Charge transfer with four strictly correlated electrons on 8 sites of a square lattice

A finite lattice model has four electrons, at most one per site. The sites are A (2,0), B (0,1), C (1,1), D (2,1), E (3,1), F (1,2), G (2,3), H (3,3):

      A
  B C D E
    F
      G H

The gate-screened pair energy 120(1/r − 1/√(r² + 16)) is rounded to w = 91, 57, 33, 27, 18, 16, 14, 11 at squared distances r² = 1, 2, 4, 5, 8, 9, 10, 13. For 0 ≤ x ≤ 0.8 the mean occupations are ρ = A 0.6, B 0.6, C 0.5, D 0.4, E 0.8 − x, F 0.6, G 0.5, H x. A plan is a mixture of configurations (lists of occupied sites) with these means, and V(x) is the least mean repulsion of any plan.

The pair energies are
   B  C  D  E  F  G  H
A 27 57 91 57 27 16 14
B    91 33 16 57 18 11
C       91 33 91 27 18
D          91 57 33 27
E             27 27 33
F                57 27
G                   91

Lower bounds. For a potential u on the sites, let c be the least of repulsion minus summed u over the 70 configurations. Averaging over a plan gives V(x) ≥ c + Σ u_i ρ_i(x), a line of slope u_H − u_E. Each u below is optimal at the stated x, and a configuration that attains c is in brackets.
1. At x = 0, u = (80, 75, 156, 150, 69, 118, 43, 0) has c = 292 − 423 = −131 (ABDF) and Σuρ = 378.5 − 69x, so V ≥ 247.5 − 69x.
2. At x = 0.8, u = (24, 20, 91, 73, 0, 57, 46, 7) has c = 236 − 181 = 55 (ABCG) and Σuρ = 158.3 + 7x, so V ≥ 213.3 + 7x.
3. Lines 1 and 2 cross at x = 0.45, where u = (73, 68, 141, 124, 50, 108, 41, 0) has c = 218 − 306 = −88 (ABDG) and Σuρ = 330 − 50x, so V ≥ 242 − 50x.
4. Lines 1 and 3 cross at x ≈ 0.29, where u = (80, 75, 156, 141, 60, 118, 43, 0) has c = 292 − 414 = −122 (ABDF) and Σuρ = 367.7 − 60x, so V ≥ 245.7 − 60x.
5. Lines 2 and 3 cross at x ≈ 0.50, where u = (23, 18, 89, 72, 0, 56, 45, 6) has c = 218 − 158 = 60 (ABDG) and Σuρ = 154 + 6x, so V ≥ 214 + 6x.
6. Lines 3 and 4 cross at x = 0.37, where u = (80, 75, 155, 138, 57, 115, 41, 0) has c = 292 − 408 = −116 (ABDF) and Σuρ = 360.8 − 57x, so V ≥ 244.8 − 57x.

Upper bounds. At both ends, and wherever the highest line changes, a plan attains it:
x = 0: 0.3 ACEG + 0.2 ABEF + 0.2 BDEF + 0.1 ACEF + 0.1 BCDG + 0.1 BDFG costs 0.3·217 + 0.2·211 + 0.2·281 + 0.1·292 + 0.1·293 + 0.1·255 = 247.5.
Lines 1 and 4, x = 1.8/9 = 0.2: 0.3 ACEG + 0.2 ABEF + 0.2 BDFH + 0.1 ACEF + 0.1 BCDG + 0.1 BDFG costs 0.3·217 + 0.2·211 + 0.2·212 + 0.1·292 + 0.1·293 + 0.1·255 = 233.7.
Lines 4 and 6, x = 0.9/3 = 0.3: 0.3 ACEG + 0.3 BDFH + 0.2 ABEF + 0.1 ACFG + 0.1 BCDG costs 0.3·217 + 0.3·212 + 0.2·211 + 0.1·275 + 0.1·293 = 227.7.
Lines 6 and 3, x = 2.8/7 = 0.4: 0.3 BDFH + 0.2 ACEG + 0.1 ABDG + 0.1 ABEF + 0.1 ACFG + 0.1 ACFH + 0.1 BCEG costs 0.3·212 + 0.2·217 + 0.1·218 + 0.1·211 + 0.1·275 + 0.1·234 + 0.1·212 = 222.
Lines 3 and 5, x = 28/56 = 0.5: 0.3 BDFH + 0.2 ACEG + 0.2 ACFH + 0.1 ABDG + 0.1 ABFG + 0.1 BCEG costs 0.3·212 + 0.2·217 + 0.2·234 + 0.1·218 + 0.1·202 + 0.1·212 = 217.
Lines 5 and 2, x = 0.7: 0.3 BDFH + 0.2 ACFH + 0.2 ACGH + 0.1 ABDG + 0.1 ABFG + 0.1 BCEG costs 0.3·212 + 0.2·234 + 0.2·223 + 0.1·218 + 0.1·202 + 0.1·212 = 218.2.
x = 0.8: 0.4 BDFH + 0.3 ACGH + 0.1 ABCG + 0.1 ABFG + 0.1 ACFH costs 0.4·212 + 0.3·223 + 0.1·236 + 0.1·202 + 0.1·234 = 218.9.
Mixing neighbouring plans attains it in between, so V is exact throughout. Its greatest sag below its end-to-end chord is 12.63, and relative to that the largest gap was 24% with 2 lines, 6.4% with 3 and 1.7% with 4 or 5.

At a kink two potentials are optimal, so their difference stops a combination of counts n from fluctuating:
x | slope | in every optimal plan
0.2 | −69 → −60 | n(DE) = 1
0.3 | −60 → −57 | 3n(ABH) + 2n(C) + n(G) = 6, and also n(ABCH) = 2
0.4 | −57 → −50 | n(GH) − n(CD) = 0
0.5 | −50 → 6 | 29n(H) + 28n(G) + n(ABE) = 30, and also n(GH) = 1
0.7 | 6 → 7 | n(BC) − n(E) = 1
For any bias b between −50 and 6, V(x) − bx is least at x = 0.5.